A wire network of eight cells at flux 2/5 per square

· 1 · · ·
2 3 · · ·
4 5 6 6 7
4 · 6 8 ·

Equal digits mark the unit squares of one cell, and thin wires follow the cells' outlines. With f = 2/5 flux quanta per square, bound the lowest eigenvalue λ of (−i d/ds − a)², where a is the vector potential along a wire and junctions are Kirchhoff. In a superconductor, λ sets the Little–Parks shift of Tc.

Bounds are rounded outwards (lower ones down, upper ones up). Percentages come from the printed bounds.

From the picture's lower left corner, the junctions are at A(1, 3), B(2, 3), C(0, 2), D(1, 2), E(2, 2), F(4, 2), G(1, 1), H(2, 1), I(4, 1), J(3, 0). A ring of length P whose flux is δ from an integer costs at least (2πδ/P)². Share out each wire's kinetic energy among rings:

cells enclosed | wires | P | flux | level | share | share×level ≥
1 | AB AB′ | 4 | 2/5 | π²/25 | 1/6 | 0.0657
2 | AC AD CD | 4 | 2/5 | π²/25 | 1/6 | 0.0657
7 | FI FI′ | 4 | 2/5 | π²/25 | 1/6 | 0.0657
8 | IJ IJ′ | 4 | 2/5 | π²/25 | 1/6 | 0.0657
5, 6 | DE DG EF FI GH HJ IJ′ | 10 | 8/5 | 4π²/625 | 1/2 | 0.0315
6, 8 | EF EH FI HJ IJ | 8 | 8/5 | π²/100 | 1/3 | 0.0328
2, 3, 4 | AB AC BE CG DE DG | 10 | 8/5 | 4π²/625 | 1/2 | 0.0315
3, 4, 5 | AB AD BE CD CG EH GH | 10 | 8/5 | 4π²/625 | 1/3 | 0.0210
1, 2, 3, 4, 5 | AB′ AC BE CG EH GH | 12 | 12/5 | π²/225 | 1/6 | 0.0073

No wire's shares may exceed 1 in all, and each wire collects share×level from every ring through it. The phase θ is for later.

wire | cells beside it | ℓ | θ = 2πf∫x dy | share used | cost per probability
AB | 1, 3 | 1 | 0 | 1 | 0.0657 + 0.0315 + 0.0210 = 0.1182
AB′ | 1 | 3 | −4π/5 | 1/3 | 0.0657 + 0.0073 = 0.0730
AC | 2 | 2 | 0 | 5/6 | 0.0657 + 0.0315 + 0.0073 = 0.1045
AD | 2, 3 | 1 | −4π/5 | 1/2 | 0.0657 + 0.0210 = 0.0867
BE | 3 | 1 | −8π/5 | 1 | 0.0315 + 0.0210 + 0.0073 = 0.0598
CD | 2, 4 | 1 | 0 | 1/2 | 0.0657 + 0.0210 = 0.0867
CG | 4 | 4 | 4π/5 | 1 | 0.0315 + 0.0210 + 0.0073 = 0.0598
DE | 3, 5 | 1 | 0 | 1 | 0.0315 + 0.0315 = 0.0630
DG | 4, 5 | 1 | −4π/5 | 1 | 0.0315 + 0.0315 = 0.0630
EF | 6 | 2 | 0 | 5/6 | 0.0315 + 0.0328 = 0.0643
EH | 5, 6 | 1 | −8π/5 | 5/6 | 0.0328 + 0.0210 + 0.0073 = 0.0611
FI | 6, 7 | 1 | −16π/5 | 1 | 0.0657 + 0.0315 + 0.0328 = 0.1300
FI′ | 7 | 3 | −4π | 1/6 | 0.0657
GH | 5 | 1 | 0 | 1 | 0.0315 + 0.0210 + 0.0073 = 0.0598
HJ | 6 | 2 | −8π/5 | 5/6 | 0.0315 + 0.0328 = 0.0643
IJ | 8 | 2 | −16π/5 | 1/2 | 0.0657 + 0.0328 = 0.0985
IJ′ | 6, 8 | 2 | −12π/5 | 2/3 | 0.0657 + 0.0315 = 0.0972

The cheapest wire bounds the whole, so λ ≥ 0.0598, set by BE, CG and GH. From above, London's trial state has constant modulus. If its phase winds (0, 0, 1, 1, 0, 2, 0, 0) times around the cells, its loop currents 2πj obey Kirchhoff's equations, with lengths as resistances and winding − flux as the source:

4j₁ − j₃ = −2/5
4j₂ − j₃ − j₄ = −2/5
−j₁ − j₂ + 4j₃ − j₅ = 1 − 2/5
−j₂ + 6j₄ − j₅ = 1 − 4/5
−j₃ − j₄ + 4j₅ − j₆ = −2/5
−j₅ + 8j₆ − j₇ − 2j₈ = 2 − 6/5
−j₆ + 4j₇ = −2/5
−2j₆ + 4j₈ = −2/5

Thus j ≈ (−0.07520, −0.07219, 0.09922, 0.01201, −0.05574, 0.06582, −0.08355, −0.06709), and Σj×(right side) ≈ 0.2561. Times 4π², over the total length 29, this gives λ ≤ 0.3487. The windings (0, 0, 1, 1, 0, 1, 0, 1) give the next-lowest value, 0.3798.

Solving on each wire gives an exact count. The levels below k² number Σ⌊kℓ/π⌋ plus the negative pivots of the Hermitian matrix with diagonal Σ cot kℓ and off-diagonals −Σexp(iθ)/sin kℓ.

Here every kℓ is below π, so only the pivots count.

k | pivots, A to J | count
0.4663 | 4.89, 3.67, 2.07, 5.33, 4.64, 2.57, 1.46, 0.710, 2.54, 0.0066 | 0
0.4664 | 4.89, 3.67, 2.07, 5.32, 4.64, 2.57, 1.46, 0.705, 2.53, −0.0098 | 1

The count gives 0.217435 ≤ λ ≤ 0.217529. The rings reach 27% of that upper bound, and London's exceeds it by 60%.

The three methods at this and other fields:

flux f | rings' bound, best shares | λ | London's bound | windings
1/16 | 0.0204 | 0.0339 to 0.0340 | 0.0343 | (0, 0, 0, 0, 0, 0, 0, 0)
1/8 | 0.0634 | 0.107 to 0.108 | 0.123 | (0, 0, 0, 0, 0, 1, 0, 0)
3/16 | 0.0663 | 0.127 to 0.128 | 0.177 | (0, 0, 0, 1, 0, 1, 0, 0)
1/4 | 0.0594 | 0.160 to 0.161 | 0.211 | (0, 0, 0, 1, 0, 1, 0, 0)
3/8 | 0.0957 | 0.217 to 0.218 | 0.339 | (0, 0, 1, 1, 0, 1, 0, 0)
2/5 | 0.0631 | 0.217435 to 0.217529 | 0.349 | (0, 0, 1, 1, 0, 2, 0, 0)
1/2 | 0.129 | 0.228 to 0.229 | 0.446 | (0, 0, 1, 1, 0, 2, 0, 0)